Is there a gap in a qubit chain with the moves 0001 ↔ 0100 and 0101 ↔ 0110 ↔ 1010?

Each site of an infinite chain has the states |0⟩, |1⟩, and H = Σhᵢ, where hᵢ acts on 4 consecutive sites as 2P₁ + P₂ + (1/2)P₃, with orthogonal projectors on
P₁: |0001⟩ + 3|0100⟩
P₂: |0101⟩ − |0110⟩ − |1010⟩
P₃: |0111⟩
Bound Δ, the infimum of the positive spectrum over all finite defects and domain walls between zero-energy states.

All bounds are rounded outwards (lower ones down, upper ones up).

The moves conserve the count N(1). Up to period 3, the repeating patterns on which no term acts are 0 and 1.

Upper bounds. H maps a finite defect in such patterns only to other shapes and positions of it, and any positive level among these is at least Δ (z is the Bloch phase per step, tried at ±1). A search of hundreds of defects for low levels gave these examples:
- …111 01110000 111… and …111 011100100 111… form a closed class, which stays in place. On it 5H = [[6,3], [3,14]]. Here the lowest level is 1.
- …000 1 000… only hops, in steps of 2. On it 5H = 10 + 3z + 3z⁻¹. At z = −1 this is 4/5.
- …111 0 111… cannot move. On it H = 1/2.
- …111 01000001 000… reaches more than 1000 shapes. Keeping 3, 10, 40, 200, 1000 of them, always adding the narrowest neighbour (widths up to 8, 8, 8, 9, 12), and minimizing ⟨H²⟩/⟨H⟩, which ignores zero modes, gives Δ ≤ 2.80, 0.225, 0.202, 0.199, 0.199.

On 5 sites, h₁+h₂ splits the strings on which it acts into connected classes:
00001 00100 (and 2 more with this spectrum): [[1,3], [3,9]]/5, eigenvalues 0, 2
00101 00110 01010 01100 10001 10100: [[5,−5,−5,0,0,0], [−5,5,5,0,0,0], [−5,5,10,−5,0,−5], [0,0,−5,5,0,5], [0,0,0,0,3,9], [0,0,−5,5,9,32]]/15, characteristic polynomial x³(45x³ − 180x² + 193x − 53), eigenvalues 0 (×3), 0.426, 1.13, 2.44
00111 (and 3 more with this spectrum): 1/2
01011 01101 10101 10110 11010: [[1,−1,−1,0,0], [−1,1,1,0,0], [−1,1,2,−1,−1], [0,0,−1,1,1], [0,0,−1,1,1]]/3, eigenvalues 0 (×3), 2/3, 4/3

On 7 sites, h₁+h₂+h₃+h₄ has these classes:
0000001 0000100 0010000 (and 1 more with this spectrum): [[1,3,0], [3,10,3], [0,3,9]]/5, eigenvalues 0, 7/5, 13/5
the 18 strings connected to 0000011: eigenvalues 0 (×3), 0.0284, 0.198, 0.262, 0.409, …
0000111 0010011: [[7,6], [6,18]]/10, characteristic polynomial 10x² − 25x + 9, eigenvalues (25 − √265)/20, (25 + √265)/20
the 26 strings connected to 0001011: eigenvalues 0 (×4), 0.00304, 0.101, 0.210, 0.271, …
0001111 0100111: [[7,6], [6,23]]/10, eigenvalues 1/2, 5/2
the 25 strings connected to 0010111: eigenvalues 0 (×6), 0.0121, 0.187, 0.240, 0.343, …
0011100 (and 20 more with this spectrum): 1/2
the 9 strings connected to 0101111: characteristic polynomial x³(2x − 1)(324x⁵ − 1620x⁴ + 2997x³ − 2520x² + 937x − 117), eigenvalues 0 (×3), 0.246, 1/2, 0.615, 0.964, …
1000010 1001000 (and 2 more with this spectrum): [[1,3], [3,9]]/5, eigenvalues 0, 2

Lower bounds. Let εₘ be the least nonzero level of m consecutive terms with open ends. Terms more than 3 apart commute, so their products are ≥ 0, and ‖h‖ ≤ 2. Squaring the block and adding its translates, as Knabe did, then gives Δ ≥ (mεₘ − 3² × 2)/(m − 3), which no length below makes positive. A semidefinite program also looks for a γ for which H² − γH splits into positive m-term pieces and positive distant products, so Δ ≥ γ.
m | largest matrix | εₘ ≥ | in the class of | unknowns in the program | γ | seconds
4 | 26 | 0.00304 | 0001011 | 93 | fails (≈ −1.8) | 0.06
5 | 53 | 0.00001 | 00000111 | 620 | fails (≈ −1.6) | 0.2
6 | 112 | 0.000007 | 000000111 | – | not run | 0.04
7 | 225 | 0.0000002 | 0000000111 | – | not run | 0.1

So Δ ≤ 0.199, and none of these lower bounds is positive.